Stark shift of 4-fluorobenzonitrile at 20 kV/cm

Treat 4-fluorobenzonitrile (SMILES N#Cc1ccc(F)cc1) as a rigid rotor with principal axes a, b and c, ignoring nuclear spin. Its calculated dipole (B3LYP/def2-SVPD) is 3.23 D along the a axis. With no angular momentum about the field, a state is a function of the field's direction n = (x, y, z) in the frame (a, b, c). In GHz, with its rounded rotational constants, a coupling of 0.5034 per D·kV/cm and L = −i n×∇ on the unit sphere,

H = 5.61 L_x² + 0.965 L_y² + 0.823 L_z² − 32.5x.

Bound its lowest eigenvalue E, and how well 20 kV/cm orients the dipole. All claims are about this model, not about experiment.

Bounds, including derived ones and any figure marked "at least", are rounded outwards (lower ones down, upper ones up). Gaps and percentages come from the printed bounds.

The field term alone gives E ≥ −32.5. To use the kinetic energy, take Barta's bound E ≥ min Hψ/ψ with ψ = exp(k·n). The linear part of this local energy is (1.788k_x − 32.5)x, when k_y = k_z = 0, and the rest is −5.61(n×k)_x² − 0.965(n×k)_y² − 0.823(n×k)_z². Cancelling the linear part, with k ≈ (18.2, 0, 0), proves E ≥ −319, worse than before. The better choice k = (3.9, 0, 0) has

Hψ/ψ ≈ −25.5268x − 12.5178y² − 14.6777z².

Add 14.678(x² + y² + z² − 1), which is zero, and complete the squares:

14.68(x − 0.8696)² + 2.16y² + 0.00035z² − 25.7765.

Done in exact fractions, this gives E ≥ −25.777.

From above, k = (4.3, 0, 0) has |⟨n⟩| = coth 2|k| − 1/(2|k|) = 0.88372100, with |k| = 4.3000000, and energy (0.88372100/4.3000000)(0.894·4.3² − 32.5·4.3). Hence E ≤ −25.3237.

For a convergent ladder, keep the spherical harmonics up to J, and within the rest replace the field term by its minimum, −32.5. That lowers H and leaves only shell J + 1 coupled; higher shells lie above 0.823(J + 2)(J + 3) − 32.5. At J = 0 the coupled levels solve E = −32.5²/[3(−30.71 − E)], the rest of shell 1 lies at −26.07 and −25.93, and the bound is the least of all these.

J | lower | Ritz (upper) | gap/|E| | time
0 | −40 | 0 | 158% | 6 ms
1 | −37 | −17 | 79% | 6 ms
2 | −32.4 | −23.2 | 36% | 6 ms
3 | −27.5 | −24.8 | 11% | 7 ms
4 | −25.51 | −25.25 | 1.0% | 9 ms
5 | −25.342 | −25.325 | 0.067% | 10 ms
6 | −25.33333 | −25.33245 | 0.0035% | 10 ms
7 | −25.332960 | −25.332926 | 0.00013% | 20 ms
8 | −25.332948 | −25.332946 | 7.9×10⁻⁶% | 20 ms

So the exponentials miss E by 1.8% from below and 0.036% from above, and the ladder passes them at J = 4 and J = 5. Second-order perturbation theory, −(32.5²/1.788)/3 = −197, is too low by at least 170. Harmonic libration about the field, with quanta 7.314 and 7.920, gives half their sum less 32.5, or −24.88, too high by at least 0.45.

E is concave in the field, and its slope against the relative field is −32.5⟨cos⟩, for the angle between dipole and field. At 19.8 and 20.2 kV/cm it is at least −25.04619 and −25.61991, against at most −25.33294 midway. So (−25.04619 + 25.33294)/0.01 ≤ 32.5⟨cos⟩ ≤ (−25.33294 + 25.61991)/0.01, and for 4-fluorobenzonitrile ⟨cos⟩ lies in [0.88230, 0.88299]. The next eigenvalue of this H, 1.788 above E without a field, lies in [−13.26517, −13.26514] by the last row's matrices, which is 12.0677 to 12.0679 above it.

Gaps and ratios use the printed bounds unless stated. Intermediate decimals and uncertified values are each rounded from full precision. The comparisons with E use the table's best bounds, which are tighter than the worked exponentials'.